From D towards DQG, one inequality at a time: AlF₂ with Al–F at 2 Å, (7e, 7o)

The model geometry is C2v, with these bond lengths in Å: each Al–F 1.66. Angle: F1–Al–F2 119°. From there Al–F1 and Al–F2 are set to 2 Å, the pieces moving rigidly. H is the Coulomb Hamiltonian of 7 electrons in the 7 natural orbitals of a ²A₁ CASSCF/cc-pVDZ solution, with 12 inner orbitals (6 a₁, 1 a₂, 1 b₁, 4 b₂) kept full. This finite model is defined by its integrals in double precision, and its lower bounds say nothing about the continuum.

Orbitals (C2v labels; main atomic weights; outer means beyond the valence shells):
1 (b₁): π(Al–F); F 2p 96%
2 (a₁): σ(Al–F); F 2p 73%, Al 3s 21%
3 (b₂): σ(Al–F); F 2p 85%, Al 3p 10%
4 (a₁): on Al; Al 3s 60%, Al 3p 28%
5 (a₁): σ*(Al–F); Al 3p 39%, Al 3s 13%, non-valence 34%
6 (b₂): partly outer
7 (b₁): partly outer F p

The determinant Φ with occupations |2221000⟩ and unpaired spins up lies at −440.8368 hartree. E is H's lowest doublet eigenvalue, in millihartree (mEh) from there, and −E will be called the correlation energy. Starting from the D lower bound, how much does each short violated inequality of type Q or G buy?

Energy bounds are rounded outwards (lower ones down, upper ones up). The gaps and percentages that follow come from the printed numbers.

⟨H⟩ is linear in the one- and two-electron density matrices (the moments), so its minimum under conditions that every state obeys is a lower bound, here certified in interval arithmetic. The minimizing moments are called the optimum. With annihilators a, occupations n = a†a and their total N, ⟨B†B⟩ ≥ 0 for any linear combination B of monomials aa (D), a†a† (Q) or a†a (G). With S_z = S = 1/2, the sum rules are ⟨X(N↑ − 4)⟩ = ⟨X(N↓ − 3)⟩ = ⟨XS₊⟩ = 0 for X = 1 or a†a.

Full CI (208 ²A₁ functions) gives a state Ψ with the leading weights |2221000⟩ 0.969, |2111110⟩ 0.0084, |2201200⟩ 0.0030, |1211011⟩ 0.0023, |2021200⟩ 0.0022, |1121101⟩ 0.0022 and occupations 1.992, 1.976, 1.972, 1.003, 0.026, 0.022, 0.008. Ψ proves E ≤ −61.28 and is numerically exact, so a lower bound's gap to that is its own slack. D gives E ≥ −5898.5, a gap of 9525% of the correlation energy, and DQG gives E ≥ −63.52 (3.7%, in 0.3 s). Each step below finds a few monomials that expose a violation in the last optimum, imposes the condition on all their combinations (a small block of its matrix), and minimizes again. Progress is given as a share of the way from D to DQG. Moments are uncertified, and those of the D optimum include the occupations 0.000, 2.814, 3.163, 0.266, 0.420, 0.337, 0.000.

Step 1. The optimum violates G on orbitals 2, 3 [σ(Al–F)]. For B = a†₃↑a₂↑, B†B = n₂↑(1−n₃↑) = n₂↑ − n₂↑n₃↑ has the mean 0.013 in Ψ, but −2.749 in that optimum. Then E ≥ −4919.8, up by 978.7, and 17% of the way.

Step 2. The optimum violates G on orbitals 2, 3 [σ(Al–F)]. Take B₁ = a†₂↓a₃↑ and B₂ = a†₃↓a₂↑.
rounded mean of | Ψ | after step 1
B₁†B₁ = (1−n₂↓)n₃↑ = n₃↑ − n₂↓n₃↑ | 0.008 | 0.297
B₂†B₂ = n₂↑(1−n₃↓) = n₂↑ − n₂↑n₃↓ | 0.009 | 0.172
B₁†B₂ = a†₃↑a₂↓a†₃↓a₂↑ = −a†₃↑a†₃↓a₂↓a₂↑ | −0.006 | 1.906
In the last column the cross term's size exceeds the Cauchy–Schwarz limit √(0.297×0.172) = 0.226. For B = B₁ − B₂, ⟨B†B⟩ = 0.297 + 0.172 − 2×1.906 = −3.343, against 0.029 in Ψ. Then E ≥ −4315.1, up by 604.7, and 27% of the way.

Step 3. The optimum violates G on orbitals 2, 3 [σ(Al–F)], 5 [σ*(Al–F)] and 6 [partly outer]. Take B₁ = a†₆↑a₅↑ and B₂ = a†₃↑a₂↑.
rounded mean of | Ψ | after step 2
B₁†B₁ = n₅↑(1−n₆↑) = n₅↑ − n₅↑n₆↑ | 0.015 | 0.303
B₂†B₂ = n₂↑(1−n₃↑) = n₂↑ − n₂↑n₃↑ | 0.013 | 0.000
B₁†B₂ = a†₅↑a₆↑a†₃↑a₂↑ = a†₃↑a†₅↑a₆↑a₂↑ | 0.006 | 1.714
In the last column B₂ has a mean square of about zero, which by Cauchy–Schwarz leaves no room for such a cross term. For B = B₁ − B₂, ⟨B†B⟩ = 0.303 + 0.000 − 2×1.714 = −3.125, against 0.016 in Ψ. Then E ≥ −3686.1, up by 629.0, and 38% of the way.

Step 4. The optimum violates G on orbitals 2, 3 [σ(Al–F)] and 5 [σ*(Al–F)]. Take B₁ = a†₂↓a₃↓ and B₂ = a†₃↑a₅↑.
rounded mean of | Ψ | after step 3
B₁†B₁ = (1−n₂↓)n₃↓ = n₃↓ − n₂↓n₃↓ | 0.013 | −0.041
B₂†B₂ = (1−n₃↑)n₅↑ = n₅↑ − n₃↑n₅↑ | 0.007 | −0.233
B₁†B₂ = a†₃↓a₂↓a†₃↑a₅↑ = −a†₃↑a†₃↓a₅↑a₂↓ | 0.001 | 1.051
The last column's −0.233 for B₂ is already impossible, and the cross term makes it worse. For B = B₁ − B₂, ⟨B†B⟩ = −0.041 − 0.233 − 2×1.051 = −2.376, against 0.018 in Ψ. Then E ≥ −3557.3, up by 128.8, and 40% of the way.

Step 5. The optimum violates G on orbitals 2, 3 [σ(Al–F)] and 5 [σ*(Al–F)]. Take B₁ = a†₂↑a₃↑ and B₂ = a†₃↓a₅↓.
rounded mean of | Ψ | after step 4
B₁†B₁ = (1−n₂↑)n₃↑ = n₃↑ − n₂↑n₃↑ | 0.011 | 0.164
B₂†B₂ = (1−n₃↓)n₅↓ = n₅↓ − n₃↓n₅↓ | 0.006 | −0.309
B₁†B₂ = a†₃↑a₂↑a†₃↓a₅↓ = a†₃↑a†₃↓a₅↓a₂↑ | −0.001 | 1.135
The last column's −0.309 for B₂ is already impossible, and the cross term makes it worse. For B = B₁ − B₂, ⟨B†B⟩ = 0.164 − 0.309 − 2×1.135 = −2.415, against 0.019 in Ψ. Then E ≥ −3271.6, up by 285.7, and 45% of the way.

Step 6. The optimum violates G on orbitals 2, 3 [σ(Al–F)] and 4 [on Al]. Take B₁ = a†₂↑a₃↑ and B₂ = a†₃↓a₄↓.
rounded mean of | Ψ | after step 5
B₁†B₁ = (1−n₂↑)n₃↑ = n₃↑ − n₂↑n₃↑ | 0.011 | 0.360
B₂†B₂ = (1−n₃↓)n₄↓ = n₄↓ − n₃↓n₄↓ | 0.003 | −0.339
B₁†B₂ = a†₃↑a₂↑a†₃↓a₄↓ = a†₃↑a†₃↓a₄↓a₂↑ | 0.000 | −1.494
The last column's −0.339 for B₂ is already impossible, and the cross term makes it worse. For B = B₁ + B₂, ⟨B†B⟩ = 0.360 − 0.339 − 2×1.494 = −2.967, against 0.014 in Ψ. Then E ≥ −3099.5, up by 172.1, and 48% of the way.

Step 7. The optimum violates G on orbitals 3 [σ(Al–F)] and 4 [on Al]. For B = a†₃↑a₄↑, B†B = (1−n₃↑)n₄↑ = n₄↑ − n₃↑n₄↑ has the mean 0.013 in Ψ, but −0.866 in that optimum. Then E ≥ −3003.0, up by 96.5, and 50% of the way.

Step 8. The optimum violates G on orbitals 2 [σ(Al–F)], 4 [on Al] and 5 [σ*(Al–F)]. Take B₁ = a†₄↑a₂↑ and B₂ = a†₅↑a₂↑.
rounded mean of | Ψ | after step 7
B₁†B₁ = n₂↑(1−n₄↑) = n₂↑ − n₂↑n₄↑ | 0.003 | 0.082
B₂†B₂ = n₂↑(1−n₅↑) = n₂↑ − n₂↑n₅↑ | 0.981 | 0.037
B₁†B₂ = −n₂↑a†₅↑a₄↑ | −0.008 | 1.052
In the last column the cross term's size exceeds the Cauchy–Schwarz limit √(0.082×0.037) = 0.055. For B = B₁ − B₂, ⟨B†B⟩ = 0.082 + 0.037 − 2×1.052 = −1.985, against 1.000 in Ψ. Then E ≥ −2897.9, up by 105.1, and 51% of the way.

Step 9. The optimum violates G on orbitals 2, 3 [σ(Al–F)] and 4 [on Al]. Take B₁ = a†₂↓a₃↓ and B₂ = a†₃↑a₄↑.
rounded mean of | Ψ | after step 8
B₁†B₁ = (1−n₂↓)n₃↓ = n₃↓ − n₂↓n₃↓ | 0.013 | 0.000
B₂†B₂ = (1−n₃↑)n₄↑ = n₄↑ − n₃↑n₄↑ | 0.013 | 0.000
B₁†B₂ = a†₃↓a₂↓a†₃↑a₄↑ = −a†₃↑a†₃↓a₄↑a₂↓ | 0.002 | −0.921
In the last column B₁ has a mean square of about zero, which by Cauchy–Schwarz leaves no room for such a cross term. For B = B₁ + B₂, ⟨B†B⟩ = 0.000 + 0.000 − 2×0.921 = −1.842, against 0.030 in Ψ. Then E ≥ −2774.0, up by 123.9, and 54% of the way.

Step 10. The optimum violates G on orbitals 2, 3 [σ(Al–F)], 5 [σ*(Al–F)] and 6 [partly outer]. Take B₁ = a†₃↑a₅↓ and B₂ = a†₂↑a₆↓.
rounded mean of | Ψ | after step 9
B₁†B₁ = (1−n₃↑)n₅↓ = n₅↓ − n₃↑n₅↓ | 0.005 | −0.114
B₂†B₂ = (1−n₂↑)n₆↓ = n₆↓ − n₂↑n₆↓ | 0.004 | −0.234
B₁†B₂ = a†₅↓a₃↑a†₂↑a₆↓ = −a†₂↑a†₅↓a₆↓a₃↑ | −0.004 | −0.784
The last column's −0.234 for B₂ is already impossible, and the cross term makes it worse. For B = B₁ + B₂, ⟨B†B⟩ = −0.114 − 0.234 − 2×0.784 = −1.916, against 0.001 in Ψ. Then E ≥ −2573.3, up by 200.7, and 57% of the way.

Some later steps, taken in the same way:
step | type | the block's lowest eigenvalue | E ≥ | of the way | gap over −E
15 | G | −0.69 | −2366.5 | 61% | 3762%
20 | G | −0.65 | −2097.4 | 65% | 3323%
30 | Q | −0.46 | −1793.3 | 70% | 2826%
40 | G | −0.37 | −1443.8 | 76% | 2256%

At step 10, withdrawing the block of step 1, 2, 3, 4, 5, 6, 7, 8, 9 or 10 would cost under 0.1, 498.9, 253.4, 270.6, 156.0, 284.4, under 0.1, 165.6, 207.9 or 200.7 mEh. After step 40, the whole matrices still have an eigenvalue of −1.0 in Q and −3.0 in G.